Limits on short-range order in an alloy on the cation lattice of the Th₃P₄ structure type

The infinite cation lattice of the Th₃P₄ structure type has sites (1,0,−2), (−2,1,0), (2,3,0), (0,−2,1), (3,0,2), (0,2,3), repeated with periods (4,4,4), (4,−4,4) and (−4,4,4), with metric R² = x² + y² + z². A fraction θ of the sites hold solute atoms (n = 1), and the rest host atoms (n = 0). Each symmetry class of pairs has a mean P = ⟨nᵢnⱼ⟩ and a Warren–Cowley parameter α = (P − θ²)/(θ − θ²).

class | R² | example | pairs per site
1 | 14 | (−2,1,0) to (0,−2,1) | 4
2 | 20 | (−2,1,0) to (2,3,0) | 2
3 | 30 | (−2,1,0) to (3,0,2) | 4

Bound α₃ from both sides, over all arrangements with (θ, α₁, α₂) = (1/4, 0, −0.15), (1/4, −0.25, 0.3) or (1/4, −0.25, 0.5).

An inequality that holds in every state of a small cluster can be averaged over all the cluster's symmetry images. That makes it a linear constraint on the moments (θ, P₁, P₂, P₃) in any configuration, periodic or not. Below, a, b, c, … are the values on a cluster's sites, in order, and brackets give the classes of their pairs. Coexisting domains of periodic structures attain any weighted mean of their moments.

For (1/4, 0, −0.15), P = (1 + 3α)/16.
Trivially P₁ ≥ 0, so α₁ ≥ −1/3. Let I be solute atoms only where x ≡ 3 mod 4 (6-site cell, space group I-4), with moments (1/6, 0, 0, 0). Let II be solute atoms only where z ≡ 1 mod 2 (6-site cell, space group I-42d), with moments (1/3, 0, 1/3, 0). The mixture (1/2) I + (1/2) II attains it.
On the pair a (−2,1,0), b (0,−2,1) [in class 1], L₁ = ⟨b(1−a)⟩ = θ − P₁ ≥ 0.
P₁ = θ − L₁ ≤ 1/4, so α₁ ≤ 1. Let III be the pure host, with moments (0, 0, 0, 0). Let IV be the pure solute, with moments (1, 1, 1, 1). The mixture (3/4) III + (1/4) IV attains it.

Now fix α₁ = 0, so that P₁ = 1/16.
Trivially P₂ ≥ 0, so α₂ ≥ −1/3. Let V be solute atoms only at (4,2,−11), (−2,1,−8), (0,2,−5), (2,5,−4), (4,−2,−1), (3,0,2), (0,2,3), (−1,4,6), (0,−2,9), (3,0,10), (4,2,13), (−2,1,16), with periods (8,0,0), (0,8,0), (4,4,28) (42-site cell, space group Cc), with moments (2/7, 1/14, 0, 1/42). The mixture (1/8) III + (7/8) V attains it.
On (−2,1,0), (2,3,0) [in class 2], L₂ = ⟨b(1−a)⟩ = θ − P₂ ≥ 0.
P₂ = θ − L₂ ≤ 1/4, so α₂ ≤ 1. The mixture (3/8) III + (9/16) II + (1/16) IV attains it.

Now fix α₂ = −0.15, so that P₁ = 1/16 and P₂ = 11/320.
Trivially P₃ ≥ 0, so α₃ ≥ −1/3. Let VI be solute atoms only at (3,0,−6), (4,2,−3), (2,−5,0), (−2,1,0), (5,−4,2), (0,2,3), with periods (4,4,4), (−4,12,−4), (−4,−4,12) (24-site cell, space group R3c), with moments (1/4, 1/16, 0, 0). Let VII be solute atoms only where z ≡ 0 mod 3 (18-site cell, space group I-42d), with moments (1/3, 1/9, 1/9, 0). The mixture (11/160) III + (29/40) VI + (33/640) II + (99/640) VII attains it.
On the triangle a (1,0,−2), b (2,−5,0), c (3,0,2) [ac in class 2; ab, bc in 3], the integer N = a−b+c has ⟨N⟩ = θ and ⟨N²⟩ = 3θ + 2P₂ − 4P₃, so N(N−1) ≥ 0 gives L₃ = θ + P₂ − 2P₃ ≥ 0.
P₃ = (θ + P₂ − L₃)/2 ≤ 91/640, so α₃ ≤ 17/40. Let VIII be solute atoms only where 4x + y + z ≡ 1, 11, 18, 21, 22, 23 mod 24 (18-site cell, space group P3₁), with moments (1/3, 1/24, 1/12, 5/24). Let IX be solute atoms only at (1,0,−10), (6,1,−8), (0,6,−7), (4,2,−3), (9,0,−2), (−1,4,−2), (4,−2,−1), (2,−5,0), (10,−5,0), (−6,3,0), (−2,9,0), (0,−10,1), (−5,0,2), (3,0,2), (0,2,3), (−2,−1,4), (1,−8,6), (0,−2,9), with periods (4,4,4), (8,8,−16), (8,−16,8) (54-site cell, space group Cc), with moments (1/3, 2/27, 1/54, 19/108). Let X be solute atoms only where x − y + z ≡ 1 mod 4 (6-site cell, space group R3), with moments (1/2, 1/4, 0, 1/4). The mixture (51/160) III + (3/8) VIII + (27/160) IX + (11/80) X attains it. These bounds on α₃ span 57% of a lone pair's range, −1/3 to 1.

For (1/4, −0.25, 0.3), P = (1 + 3α)/16, so P₁ = 1/64 and P₂ = 19/160.
On a (1,0,−2), b (−2,1,0), c (2,3,0), d (0,−2,1), e (3,0,2), f (0,2,3) [ab, ac, ad, bd, bf, ce, cf, de, ef in 1; ae, bc, df in 2; af, be, cd in 3], N = a+b+c+d+e+f has ⟨N⟩ = 6θ and ⟨N²⟩ = 6θ + 18P₁ + 6P₂ + 6P₃, so (N−1)(N−2) ≥ 0 gives L₄ = 1 − 6θ + 9P₁ + 3P₂ + 3P₃ ≥ 0.
P₃ = (6θ + L₄ − 1 − 9P₁ − 3P₂)/3 ≥ 1/960, so α₃ ≥ −59/180. Let XI be solute atoms only where x − z ≡ 2, 7, 13 mod 16 (12-site cell, space group C2), with moments (1/4, 1/24, 1/24, 0). The mixture (27/80) I + (3/10) XI + (7/160) V + (51/160) II attains it.
On a (2,5,−4), b (4,2,−3), c (1,0,−2), d (−1,4,−2), e (4,6,−1), f (−2,1,0), g (6,1,0), k (2,3,0), l (0,6,1), m (3,0,2), o (5,4,2), p (0,2,3), r (2,5,4), add these lines, whose means follow the arrows:
  2(a + c + e + f + g + l + m + r) → 16θ
  3(ae + cf + ck + ek + gm + kl + km + lr) + ad + bc + bg + dl + eo + fp + mp + or → 32P₁
  −(be + cd + lp + mo) − 2(ak + cm + el + fk + gk + kr) → −16P₂
  −2(al + cg + er + fm) − 3(ac + eg + fl + mr) → −20P₃
Over 2¹³ states the least sum is 0, so L₅ = 4θ + 8P₁ − 4P₂ − 5P₃ ≥ 0.
P₃ = (4θ + 8P₁ − 4P₂ − L₅)/5 ≤ 13/100, so α₃ ≤ 9/25. Let XII be solute atoms only at (2,−3,−4), (4,2,−3), (−1,4,−2), (−4,−2,−1), (2,−5,0), (−10,1,0), (0,−2,1), (5,4,2), (0,2,3), (6,−1,4), (1,0,6), (3,0,10), with periods (8,0,−8), (0,8,−8), (8,8,8) (36-site cell, space group P3₁), with moments (1/3, 1/48, 1/8, 3/16). Let XIII be solute atoms only at (0,2,−13), (4,2,−11), (2,−5,−8), (−2,1,−8), (0,6,−7), (3,0,−6), (5,4,−6), (−4,2,−3), (−1,−4,−2), (1,0,−2), (−1,4,−2), (1,8,−2), (−5,0,2), (3,0,2), (−3,4,2), (5,4,2), (0,2,3), (−1,−4,6), (1,8,6), (4,−2,7), (−2,1,8), (2,3,8), (−2,−1,12), (6,−1,12), (2,5,12), with periods (8,8,0), (8,−8,0), (8,0,24) (72-site cell, space group C2), with moments (25/72, 1/48, 3/16, 11/72). The mixture (168/625) III + (747/2500) XII + (54/125) XIII + (1/2500) IV only reaches 799/2500. These bounds on α₃ span 52% of a lone pair's range, −1/3 to 1.

For (1/4, −0.25, 0.5), P = (1 + 3α)/16, so P₁ = 1/64 and P₂ = 5/32.
Trivially P₃ ≥ 0, so α₃ ≥ −1/3. The mixture (3/32) III + (3/16) I + (1/4) VI + (15/32) II attains it.
On a cluster of 17 sites, optimized weights (not listed), checked on all 2¹⁷ states, give L₆ = 64θ + 104P₁ − 64P₂ − 77P₃ ≥ 0.
P₃ = (64θ + 104P₁ − 64P₂ − L₆)/77 ≤ 61/616, so α₃ ≤ 15/77. The mixture (9/32) III + (189/1472) II + (27/46) XIII + (5/1472) IV only reaches 15/92. These bounds on α₃ span 40% of a lone pair's range, −1/3 to 1.

The searches whose results were kept took 2 s.